The best order of 9 unequal ions in a quartic well

9 classical particles move on the x axis: 2 of kind A (charge q = 1, trap energy 0.25x⁴), 6 of kind B (charge q = 3, trap energy 0.75x⁴) and 1 of kind C (charge q = 6, trap energy 1.5x⁴). A pair at distance r adds qq′/r. Find the order in the ground state, and enclose its energy E₀.

Bounds, including the cost of other orders, are rounded outwards (lower ones down, upper ones up), and the closest rival's energy down and its slack up. Percentages come from the printed bounds.

In a fixed order each pair energy is convex in x′ − x, so it lies above its tangent at trial positions, a constant force qq′/r². The particles then decouple. With G the net force on one from the others, minimizing qx⁴/4 − Gx gives E ≥ E_trial − Σ [qx⁴/4 − Gx + ¾(G⁴/q)^(1/3)] for that whole order. Take ABBBBBCBA at −2.557, −2.052, −1.451, −0.848, −0.22, 0.428, 1.245, 2.035, 2.549. For each later particle, a row gives the distance, the pair energy and the force on that particle.
A₁ | 0.505, 5.94059, 11.764 | 1.106, 2.71248, 2.453 | 1.709, 1.75541, 1.027 | 2.337, 1.2837, 0.549 | 2.985, 1.00503, 0.337 | 3.802, 1.57812, 0.415 | 4.592, 0.65331, 0.142 | 5.106, 0.19585, 0.038
B₂ | 0.601, 14.97504, 24.917 | 1.204, 7.47508, 6.209 | 1.832, 4.91266, 2.682 | 2.48, 3.62903, 1.463 | 3.297, 5.45951, 1.656 | 4.087, 2.2021, 0.539 | 4.601, 0.65203, 0.142
B₃ | 0.603, 14.92537, 24.752 | 1.231, 7.31113, 5.939 | 1.879, 4.78978, 2.549 | 2.696, 6.67656, 2.476 | 3.486, 2.58176, 0.741 | 4, 0.75, 0.188
B₄ | 0.628, 14.33121, 22.82 | 1.276, 7.05329, 5.528 | 2.093, 8.6001, 4.109 | 2.883, 3.12175, 1.083 | 3.397, 0.88313, 0.26
B₅ | 0.648, 13.88889, 21.433 | 1.465, 12.28669, 8.387 | 2.255, 3.99113, 1.77 | 2.769, 1.08342, 0.391
B₆ | 0.817, 22.03182, 26.967 | 1.607, 5.6005, 3.485 | 2.121, 1.41443, 0.667
C₇ | 0.79, 22.78481, 28.842 | 1.304, 4.60123, 3.529
B₈ | 0.514, 5.83658, 11.355
particle | G | qx³ | slack
A₁ | −16.725 | −16.718 | 1.1×10⁻⁶
B₂ | −25.844 | −25.921 | 7.8×10⁻⁵
B₃ | −9.275 | −9.165 | 0.00032
B₄ | −1.812 | −1.829 | 2.3×10⁻⁵
B₅ | 0.009 | −0.032 | 0.0047
B₆ | 0.191 | 0.235 | 0.00062
C₇ | 11.639 | 11.579 | 6.5×10⁻⁵
B₈ | 25.247 | 25.282 | 1.7×10⁻⁵
A₉ | 16.57 | 16.562 | 1.7×10⁻⁶
The rows' pair energies sum to 15.12449 + 39.30545 + 37.0346 + 33.98948 + 31.25013 + 29.04675 + 27.38604 + 5.83658, and the trap adds 54.74422. The minimum for ABBBBBCBA is therefore in [273.7119, 273.7178].

trial for ABBBBBCBA | lower | upper | gap/E₀
equal spacing 0.6 from −2.5, matched to the equilibrium | 209 | 284 | 27%
equilibrium rounded to 0.1 | 263 | 275 | 4.4%
equilibrium rounded to 0.01 | 273.62 | 273.73 | 0.040%
equilibrium rounded to 0.001 | 273.7119 | 273.7178 | 0.0022%

The closest rival, ABBBBBBCA, taken at −2.563, −2.06, −1.463, −0.864, −0.243, 0.391, 1.02, 1.808, 2.5, has the unbalanced forces −0.028, 0.019, 0.044, −0.024, 0.001, −0.001, 0.026, −0.038, −0.013, so it can't go below its energy less its slack, 273.7819 − 0.0002 = 273.7817. Certifying all 128 orders (up to reflection) at their equilibria, in interval arithmetic, took 0.4 s. The table has the lowest 14 and the highest two.
rank | order | spacings | E, at least
1 | ABBBBBCBA | 0.51, 0.60, 0.60, 0.63, 0.65, 0.82, 0.79, 0.51 | 273.71768
2 | ABBBBBBCA | 0.50, 0.60, 0.60, 0.62, 0.63, 0.63, 0.79, 0.69 | 273.7819
3 | AACBBBBBB | 0.35, 0.62, 0.79, 0.64, 0.63, 0.62, 0.60, 0.62 | 274.024
4 | ABBBBBACB | 0.50, 0.60, 0.60, 0.62, 0.63, 0.46, 0.60, 0.81 | 274.225
5 | ABCABBBBB | 0.51, 0.79, 0.61, 0.47, 0.63, 0.62, 0.60, 0.62 | 274.233
6 | ABBBBABCB | 0.50, 0.60, 0.60, 0.62, 0.45, 0.46, 0.80, 0.81 | 274.337
7 | AABBBBBCB | 0.33, 0.44, 0.59, 0.61, 0.63, 0.64, 0.81, 0.81 | 274.370
8 | ABCBABBBB | 0.51, 0.79, 0.81, 0.46, 0.45, 0.61, 0.60, 0.62 | 274.386
9 | ABBBBBCAB | 0.50, 0.60, 0.60, 0.63, 0.65, 0.81, 0.60, 0.46 | 274.395
10 | ABBBABBCB | 0.50, 0.60, 0.59, 0.44, 0.45, 0.63, 0.80, 0.81 | 274.423
11 | ACABBBBBB | 0.69, 0.59, 0.45, 0.62, 0.63, 0.61, 0.59, 0.62 | 274.461
12 | ABBBBCBBA | 0.51, 0.60, 0.61, 0.64, 0.84, 0.80, 0.61, 0.51 | 274.498
13 | ACBBABBBB | 0.69, 0.78, 0.62, 0.45, 0.45, 0.60, 0.59, 0.62 | 274.513
14 | ABCBBABBB | 0.51, 0.79, 0.81, 0.64, 0.45, 0.44, 0.59, 0.62 | 274.526
127 | BBAABCBBB | 0.61, 0.41, 0.28, 0.43, 0.82, 0.81, 0.61, 0.62 | 276.94
128 | BAABBCBBB | 0.43, 0.28, 0.41, 0.61, 0.83, 0.81, 0.61, 0.62 | 277.02
The first equilibrium's energy is at most 273.71769. So 273.71768 ≤ E₀ ≤ 273.71769, and the ground state is ABBBBBCBA. Any inequivalent order costs at least 0.064 more, about 0.023% of E₀.